The 3pσ level of BH⁵⁺ at R = 0.8 bohr

An electron in ℝ³ has H = −½Δ − 5/r_A − 1/r_B in atomic units, with A and B fixed 0.8 apart. In ξ = (r_A+r_B)/0.8 and η = (r_B−r_A)/0.8, 3pσ has axial angular momentum m = 0, one node in ξ and one node in η. We enclose the 3pσ eigenvalue E.

Bounds are rounded outwards (lower ones down, upper ones up). Gaps and percentages come from the printed numbers, unless stated otherwise.

At R = 0 the level is the 3p state of charge 6, at −2. 2sσ and 3pσ never cross, so at large R they end at −25/8 (n = 2 on A) and −25/18 (n = 3 on A), 3pσ with parabolic numbers n₁ = 1, n₂ = 1.

With E = −(25/8)p², 2r_Ar_B(H−E) splits into
X = −∂(ξ²−1)∂ + p²(ξ²−1) − 4.8ξ on ξ > 1 and Y = −∂(1−η²)∂ + p²(1−η²) − 3.2η on |η| < 1.
Let α be X's second eigenvalue, and β Y's second. Both grow with p, and they cancel at the p of 3pσ. So any p and λ with α ≥ λ ≥ −β prove E ≥ −(25/8)p², and the reverse inequalities prove the reverse.

For a lower bound take p = 0.815 and λ = −2.88, and put ν = 4.8/2p = 480/163 and x = 1.63(ξ−1). Expand in Laguerre functions, f = e^(−x/2) Σ cₖLₖ(x). X is the diagonal 3.26(k+1/2) − ν(ν−1) − 4.8, plus D†D with D = x d/dx + x/2 − 317/163. D†D is a sum of squares that link neighbouring k. Dropping the squares that reach k ≥ 3 can only lower X + 2.88. It leaves a diagonal tail ≥ 3.76 and this form, exact in the proof and rounded here:
−6.017c₀² − 2.757c₁² + 0.5030c₂² + (1.945c₀ + c₁)² + (0.9448c₁ + 2c₂)².
Gaussian elimination, here and below on the exact form, gives the pivots −2.23 (c₀), 0.828 (c₁), 0.191 (c₂). Each negative one counts an eigenvalue under λ, and with one negative pivot, α ≥ −2.88.

On series Σ (2l+1)uₗPₗ(η) of Legendre polynomials, Y − 2.88 has the form Σ [(2l+1)(l²+l−6.08)uₗ² + 3.2(l+1)(uₗ−uₗ₊₁)² + 0.664225(l+1)(l+2)(uₗ−uₗ₊₂)²/(2l+3)]. Dropping the squares that reach l ≥ 5 leaves a tail ≥ 23.92 and this symmetric 5×5 band matrix:
l | diagonal | to l+1 | to l+2 | pivot
0 | −2.437 | −3.2 | −0.4428 | −2.44
1 | −1.843 | −6.4 | −0.7971 | 2.36
2 | 17.18 | −9.6 | −1.139 | 2.91
3 | 64.64 | −12.8 | – | 18.4
4 | 139.2 | – | – | 122
With one negative pivot, β ≥ 2.88 and E ≥ −(25/8)(0.815)² ≥ −2.076.

For an upper bound keep every square, but set the coefficients with k ≥ 3 or l ≥ 5 to zero, which can only raise α and β. At p = 0.81, λ = −2.9 and ν = 80/27, X + 2.9 gives
−6.096c₀² − 2.856c₁² + 0.3838c₂² + (1.963c₀ + c₁)² + (0.9630c₁ + 2c₂)² + (−0.03704c₂)²,
with pivots −2.24 (c₀), 0.789 (c₁), −0.316 (c₂), so α < −2.9. Y − 2.9 gives Σ [(2l+1)(l²+l−6.1)uₗ² + 3.2(l+1)(uₗ−uₗ₊₁)² + 0.6561(l+1)(l+2)(uₗ−uₗ₊₂)²/(2l+3)]:
l | diagonal | to l+1 | to l+2 | pivot
0 | −2.463 | −3.2 | −0.4374 | −2.46
1 | −1.913 | −6.4 | −0.7873 | 2.25
2 | 17.06 | −9.6 | −1.125 | 2.00
3 | 65.95 | −12.8 | – | −2.30
4 | 156.8 | – | – | 320
With 2 negative pivots, β < 2.9 and E < −2.050.

Keeping N Laguerre and L Legendre terms, and tuning p, gives these bounds on E. The spreads are the distances between the two bounds on α, and on β, at the true p.
N | L | α spread | β spread | lower | upper | gap/(−E) | time
0 | 0 | – | – | −5.09 | none | – | 5 ms
3 | 3 | 0.0002 | 0.5 | −2.23 | −2.04 | 9.2% | 6 ms
3 | 5 | 0.0002 | 0.002 | −2.06233 | −2.06172 | 0.030% | 6 ms
4 | 7 | 1×10⁻⁵ | 3×10⁻⁷ | −2.0617842 | −2.0617801 | 0.00020% | 5 ms
5 | 7 | 1×10⁻⁶ | 3×10⁻⁷ | −2.06178288 | −2.06178236 | 2.5×10⁻⁵% | 5 ms
6 | 9 | 2×10⁻⁷ | <10⁻¹¹ | −2.061782652 | −2.061782586 | 3.2×10⁻⁶% | 6 ms
The first row, with no squares, solves 6p + 2.4/p − 5.76/p² = 6. With long cuts but one whole group of squares omitted, the bound is −3.89 without 3.2(1−η) (89% too low), −2.80 without D†D (36% too low) and −2.22 without p²(1−η²) (7.7% too low).

Uncertified, the eigenfunctions of X and Y for 3pσ have ⟨ξ⟩ = 2.465, ⟨ξ²⟩ = 9.287, ⟨η⟩ = −0.189 and ⟨η²⟩ = 0.409. So ⟨1/r_A⟩ = (5/2)(2.465 − 0.189)/(9.287 − 0.409) = 0.641, ⟨1/r_B⟩ = (5/2)(2.465 + 0.189)/(9.287 − 0.409) = 0.747. Their unrounded values give ⟨−½Δ⟩ = 1.89 and, by the virial theorem, dE/dR = 0.21.

Changing B's charge at R = 0.8, cuts that reach a gap of 0.01% before rounding give:
Z_B | p | N | L | E
0 | 0.67 | 3 | 6 | [−1.3889, −1.3888]
0.25 | 0.70 | 3 | 6 | [−1.5433, −1.5432]
0.5 | 0.74 | 3 | 6 | [−1.7069, −1.7068]
0.75 | 0.78 | 3 | 6 | [−1.8797, −1.8796]
1 | 0.81 | 3 | 6 | [−2.0619, −2.0617]
1.25 | 0.85 | 3 | 6 | [−2.2534, −2.2532]
1.5 | 0.89 | 3 | 6 | [−2.4545, −2.4542]